Casimir bounds for a Heisenberg magnet on an infinite orthogonal-dimer chain

Site i has spin sᵢ and spin vector Sᵢ (ħ = 1). H is the sum of h over all shifts of the site numbers by multiples of 4. Enclose the ground-state energy per cell, e₀, for
  (a) h = 4S₁·S₂ + 4S₁·S₃ + 2S₂·S₃ + 4S₂·S₄ + 4S₃·S₄ + S₄·S₅, with spin 1 on sites 1 and 4; 3/2 on sites 2 and 3
  (b) h = 2S₁·S₂ + 2S₁·S₃ + S₂·S₃ + S₂·S₄ + S₃·S₄ + 3S₄·S₅, with all spins 1/2

Bounds are rounded outwards (lower ones down, upper ones up). Percentages come from the rounded numbers as printed.

(a) Giving each term its own lowest eigenvalue, e₀ ≥ −99/2. Larger blocks can do better, and the addition of angular momenta solves some of them. Translates of a term count as the same term.

If the spins of two groups of sites add up to p ≥ q, the scalar product of their spin vectors is at least −q(p + 1). Allowing stars (a site with some of its neighbours), write h as the sum of the left sides in
  2S₁·(S₂ + S₃) ≥ −2·1·4 = −8
  S₅·(S₄ + S₆ + S₇) ≥ −1·5 = −5
  S₂·(S₁ + S₃ + S₄) ≥ −(3/2)·(9/2) = −27/4
  S₃·(S₁ + S₂ + S₄) ≥ −27/4
  3S₄·(S₂ + S₃) ≥ −3·1·4 = −12
The shared terms add up: 2 + 1 + 1 = 4 for S₁·S₂, S₁·S₃; 1 + 1 = 2 for S₂·S₃; 1 + 3 = 4 for S₂·S₄, S₃·S₄. So e₀ ≥ −77/2 = −38.5.

Over all pairs of a group with total spin S, Σ Sᵢ·Sⱼ = [S(S+1) − Σ sᵢ(sᵢ+1)]/2. Allowing fully connected groups, write h as the sum of the left sides in
  4S₁·(S₂ + S₃) ≥ −4·1·4 = −16
  S₄·(S₂ + S₃) ≥ −1·4 = −4
  S₄·(S₂ + S₃ + S₅) ≥ −5
  2[S₂·S₃ + S₂·S₄ + S₃·S₄] ≥ 2(0 − 2·(15/4) − 2)/2 = −19/2
Here 1 + 1 + 2 = 4 for S₂·S₄, S₃·S₄. So e₀ ≥ −69/2 = −34.5. Allowing bipartite blocks (two groups with every bond between them) gains nothing.

For an upper bound, take the state, repeated every eight sites, with
  S₁ + S₄ (spin 2) and S₂ + S₃ (spin 3) coupled to spin 1 down, with scalar product −8 and ⟨S₁ᶻ⟩ = ⟨S₄ᶻ⟩ = 1/2, ⟨S₂ᶻ⟩ = ⟨S₃ᶻ⟩ = −1
  S₅ + S₈ (spin 2) and S₆ + S₇ (spin 3) coupled to spin 1 up, with scalar product −8 and ⟨S₅ᶻ⟩ = ⟨S₈ᶻ⟩ = −1/2, ⟨S₆ᶻ⟩ = ⟨S₇ᶻ⟩ = 1
In a group of sites at its largest spin p, Sᵢ acts as sᵢ/p times the group's spin, and an inner bond gives sᵢsⱼ. The moments follow from a rule: if spins p and q are coupled to total spin S with Sᶻ = S, the first has the mean z component [S(S+1) + p(p+1) − q(q+1)]/(2S + 2). A bond between separate factors of the state gives ⟨Sᵢᶻ⟩⟨Sⱼᶻ⟩. Two cells give e₀ ≤ [4·(−2) + 4·(−2) + 2·(9/4) + 4·(−2) + 4·(−2) + (1/2)·(−1/2) + 4·(−2) + 4·(−2) + 2·(9/4) + 4·(−2) + 4·(−2) + (−1/2)·(1/2)]/2 = −111/4 = −27.75.

Hence −34.5 ≤ e₀ ≤ −27.75, a gap of 24% of the trial energy's depth below the spectrum's mean (at 0).

(b) Term by term, e₀ ≥ −15/2.

Allowing stars, write h as the sum of the left sides in
  S₂·S₃ ≥ −(1/2)·(3/2) = −3/4
  2S₅·(S₄ + S₆ + S₇) ≥ −2·(1/2)·(5/2) = −5/2
  S₄·(S₂ + S₃ + S₅) ≥ −(1/2)·(5/2) = −5/4
Here 2 + 1 = 3 for S₄·S₅. So e₀ ≥ −9/2 = −4.5.

Allowing fully connected groups, write h as the sum of the left sides in
  S₅·S₄ ≥ −3/4
  2S₅·(S₄ + S₆ + S₇) ≥ −5/2
  S₂·S₃ + S₂·S₄ + S₃·S₄ ≥ (3/4 − 3·(3/4))/2 = −3/4
Here 1 + 2 = 3 for S₄·S₅. So e₀ ≥ −4. Allowing bipartite blocks gains nothing.

For an upper bound, take the state, repeated every eight sites, with
  S₄ + S₆ + S₇ (spin 3/2) and S₅ coupled to spin 1 down, with scalar product −5/4 and ⟨S₄ᶻ⟩ = ⟨S₆ᶻ⟩ = ⟨S₇ᶻ⟩ = −5/12, ⟨S₅ᶻ⟩ = 1/4
  S₉ and S₈ + S₁₀ + S₁₁ (spin 3/2) coupled to spin 1 up, with scalar product −5/4 and ⟨S₈ᶻ⟩ = ⟨S₁₀ᶻ⟩ = ⟨S₁₁ᶻ⟩ = 5/12, ⟨S₉ᶻ⟩ = −1/4
Two cells give e₀ ≤ [2·(−5/12) + 2·(−5/12) + 1/4 + (5/12)·(−5/12) + (5/12)·(−5/12) + 3·(−5/12) + 2·(−5/12) + 2·(−5/12) + 1/4 + (−5/12)·(5/12) + (−5/12)·(5/12) + 3·(−5/12)]/2 = −217/72 ≤ −3.0138.

Hence −4 ≤ e₀ ≤ −3.0138, a gap of 33% of the trial energy's depth below the spectrum's mean (at 0). A ring of 12 sites gives −3.315 (uncertified).